Two protons and three neutrons in the 0d5/2 shell with a schematic force: bounds on the lowest I = 3/2, T = 1/2 level

Two protons and three neutrons occupy one j = 5/2 orbit, a finite basis of 12 states. In MeV,
H = −2 n₀ + n₁ + n₂ − 3 n₃ + n₄ − 3 n₅,
where n_J counts the pairs of angular momentum J = 0, …, 5 (isospin 1 for even J, 0 for odd). Bound E, the lowest of the three levels with total spin I = 3/2 and isospin T = 1/2.

Bounds are rounded outwards (lower ones down, upper ones up). Gaps and percentages come from the printed numbers.

⟨H⟩ depends only on the mean n_J ≥ 0, so minimizing it under any conditions that every state obeys bounds E from below. There are 5·4/2 = 10 pairs, so E ≥ 10·(−3) = −30. Written as a sum over pairs, T² fixes Y = n₀ + n₂ + n₄ at T(T + 1)/2 + 3·5·3/8 = 6. Likewise I² fixes X = 2 n₁ + 6 n₂ + 12 n₃ + 20 n₄ + 30 n₅ at I(I + 1) + 5·3·j(j + 1) = 15/4 + 525/4 = 135. These sum rules give −21.75, at n₀ = 21/4, n₄ = 3/4 and n₅ = 4.

The square of the rank-k multipole operator (k = 2, …, 5) can't be negative. Recoupled into pairs, it is G_k = 5 + 2 Σ R_k(J) n_J ≥ 0, with R_k(J) = −6(−1)^J{5/2 5/2 J; 5/2 5/2 k} (a 6j symbol). The isovector one (k ≥ 1) is G′_k = 15 + 2 (Σ_(J even) − 3 Σ_(J odd)) R_k(J) n_J ≥ 0. The SO(5) quasi-spin Casimir gives n₀ = [(5 − v)(13 − v)/4 + t(t + 1) − 3/4]/6 at seniority v and reduced isospin t. State counting allows (v, t) = (3, 3/2), (3, 1/2) and (5, 1/2), with n₀ = 4/3, 5/6 and 0, so n₀ ≤ 4/3.

Of these 10 inequalities the minimum violates four. Each step imposes the violated one that raises the bound most. Bounds come from the unrounded minima.
1. Imposing n₀ ≤ 4/3 gives E ≥ −10.00, at n₀ = 4/3, n₂ = 19/42, n₃ = 4 and n₄ = 59/14. In its place, G₅ (which was −5.5) would give −14.27, G₃ (which was −5.2) would give −17.36 and G′₁ (which was −12) would give −17.68.
2. G′₃ = 15 − (210 n₀ − 198 n₁ − 87 n₂ + 237 n₃ + 95 n₄ + 75 n₅)/105 is −2/15 there. Imposing G′₃ ≥ 0 gains nothing, but moves the minimum to n₀ = 4/3, n₂ ≈ 0.498, n₃ ≈ 3.96, n₄ = 321/77 and n₅ ≈ 0.0354.
Now all 10 hold. The linear program's multipliers give a certificate, in which no term after the first is negative in this sector. Using Σ n_J = 10,
H = −10 + 4 n₁ + 3 (4/3 − n₀) + 4 (Y − 6) ≥ −10.
Leaving out one group at a time, the linear program falls to −13.65 without seniority, and can spare the G′_k, the even-rank G_k or the odd-rank G_k.

Trial states in this sector bound E from above. One of greatest G₂, with n_J ≈ 1.21, 1.10, 3.04, 0.43, 1.76, 2.48, gives E ≤ −5.22. The best I = 3/2, T = 1/2 vector in 33 determinants (30 ms), with n_J ≈ 1.28, 0.60, 2.65, 1.41, 2.07, 1.99, gives E ≤ −7.45. The best vector's excess of 2.55 MeV over −10.00 comes from the certificate's terms (multiplier times value in the unrounded state), led by 4·0.601 for n₁ (94%) and 3·0.0491 for (4/3 − n₀) (6%).

For O of the form a†a†a† (T1) or a†a†a (T2), the three-body terms of O†O + OO† ≥ 0 cancel, which leaves 25 matrix conditions on the n_J, of size ≤ 6. Step 2 violates 13, above all T2 at rank 3/2 and isospin 1/2. That one implies 13 n₀ + 37 n₁ + 8 n₂ − 7 n₃ − 4 n₄ + 7 n₅ ≥ 0, where step 2 has −23, and this cut alone gains nothing. With all 25, a minimum (uncertified) has n_J ≈ 1.33, 0.00, 1.90, 2.88, 2.77, 1.12.
conditions | E ≥ | gap | time
sum rules | −21.75 | 563% | <1 ms
linear program | −10.00 | 100% | 1 ms
+ T1 | −10.00 | 100% | 20 ms
+ T2 | −10.00 | 100% | 40 ms
Gaps to the upper bound are shares of the 2.54 MeV of binding below −4.91, the mean energy of all T = 1/2 states. So −10.00 ≤ E ≤ −7.45 MeV.

Nearby spins have these numbers of levels, two lower bounds and upper bound.
I | levels | linear program | + T1, T2 | E ≤
1/2 | 2 | −8.50 | −8.18 | −6.59
3/2 | 3 | −10.00 | −10.00 | −7.45
5/2 | 4 | −12.00 | −11.42 | −10.18
7/2 | 4 | −8.50 | −8.50 | −7.36
9/2 | 4 | −10.00 | −10.00 | −8.73
11/2 | 3 | −8.50 | −8.50 | −7.00
13/2 | 2 | −8.50 | −8.50 | −7.49
15/2 | 1 | −6.00 | −6.00 | −4.05
The lowest T = 1/2 level lies at or below −10.18. Run on all 9 possible spins, listed or not, the linear program proves that it has I = 5/2, the least bound among the rest being −10.00 at I = 3/2.